Two bosons in a one-dimensional trap with a point barrier

Two identical bosons A of mass 1 move on a continuous line, each in a harmonic trap with ħ = ω = 1, at whose centre sits a fixed point barrier B. Pairs repel by gδ(x − x′), with g(AA) = 5 and g(AB) = 1. E is the second level of even parity.

Bounds are rounded outwards (lower ones down, upper ones up). Gaps come from the printed numbers.

In mass-scaled coordinates this is a plane oscillator, where a pair of reduced mass μ makes a δ line of strength γ = g√μ: 5√(1/2) = 3.5355 for AA and 1√1 = 1.0000 for AB. Each ordering fills a wedge of angle φ, with cos²φ = (1/2) × 1/1² = 1/2 (45.00°) for AAB and φ = 90° for ABA. Free levels are 1, 3, 3, 5, 5, 5, 7, 7, …, and hard cores on all three pairs give 1 + 180°/45.00° in AAB, so 3 ≤ E ≤ 5.

In the free states with (2, 0) and (0, 2) quanta along and across AA, √π V = 3.5355 × [[1, 0], [0, 1/2]] + 2 × 1.0000 × [[3/8, 3/8], [3/8, 3/8]] ≈ [[4.286, 0.750], [0.750, 2.518]], with eigenvalues 2.243 and 4.561, so first order estimates 3 + 2.243/√π = 4.265.

Weinstein weakens each line by letting it act on only n Hermite modes. With G their free resolvent, each negative eigenvalue of 1/γ + G(ε) is a level lifted above ε. Take ε = 3.08 and the mode exp(−x²/2), which leaves 2.58 for the motion across. On one line G = Γ(−1.04)/2Γ(−0.54) = −3.4546. Between lines √π G = Σⱼ C(2j, j) 4⁻ʲ cos²ʲφ/(2j + 1 − ε):
AA and AB: −1/2.08 − (1/4)/0.08 + (3/32)/1.92 + (5/128)/3.92 + (35/2048)/5.92 + …, so the whole series gives G = −1.9987
AB and the other AB: −1/2.08, so G = −0.2712.
On AA and the normalized sum of the AB modes (whose coupling to AA gains √2), 1/γ + G = [[0.2828 − 3.4546, −2.8266], [−2.8266, 1.0000 − 3.4546 − 0.2712]], with eigenvalues −5.78 and −0.113. Of three free levels under 3.08, one can stay, so E ≥ 3.08. At 3.13, [[−1.805, −1.857], [−1.857, −1.353]] lifts one of three, too few.

Rayleigh–Ritz with polynomials in each wedge's polar coordinates gives upper bounds. Gaps are relative to the shift from 3, about 0.814.
n | trial functions | lower | upper | gap | time
1 | 6 | 3.08 | 4.97 | 232% | 40 ms
2 | 15 | 3.809 | 3.866 | 7.0% | 50 ms
4 | 45 | 3.8129 | 3.8141 | 0.15% | 60 ms
8 | 91 | 3.81369 | 3.81400 | 0.038% | 70 ms
16 | 191 | 3.813900 | 3.813996 | 0.012% | 0.15 s
32 | 305 | 3.813964 | 3.813996 | 0.0039% | 0.39 s
So 3.813964 ≤ E ≤ 3.813996. Eight modes give 3.000 without AA (whose trial ⟨V⟩ is 0.343) and 3.607 without AB (whose trial ⟨V⟩ is 0.145).

The same methods enclose the other low levels of this symmetry.
level | free | bounds (lower at n = 8) | all cores hard
lowest | 1 | [2.25316, 2.25410] | 1 + 180°/90.00° ≈ 3.000 in ABA
third | 3 | [4.1733, 4.1756] | 3 + 180°/90.00° ≈ 5.000 in ABA
fourth | 5 | [5.72555, 5.72628] | 3 + 180°/45.00° ≈ 7.000 in AAB
fifth | 5 | [6.014572, 6.014639] | 5 + 180°/90.00° ≈ 7.000 in ABA
sixth | 5 | [6.1111, 6.1151] | 1 + 540°/90.00° ≈ 7.000 in ABA

Scaling all couplings:
g(AA), g(AB) | lower at n = 16 | upper
0.5, 0.1 | 3.1219877 | 3.1219890
2.5, 0.5 | 3.507450 | 3.507495
10, 2 | 4.16674 | 4.16688
50, 10 | 4.777502 | 4.777570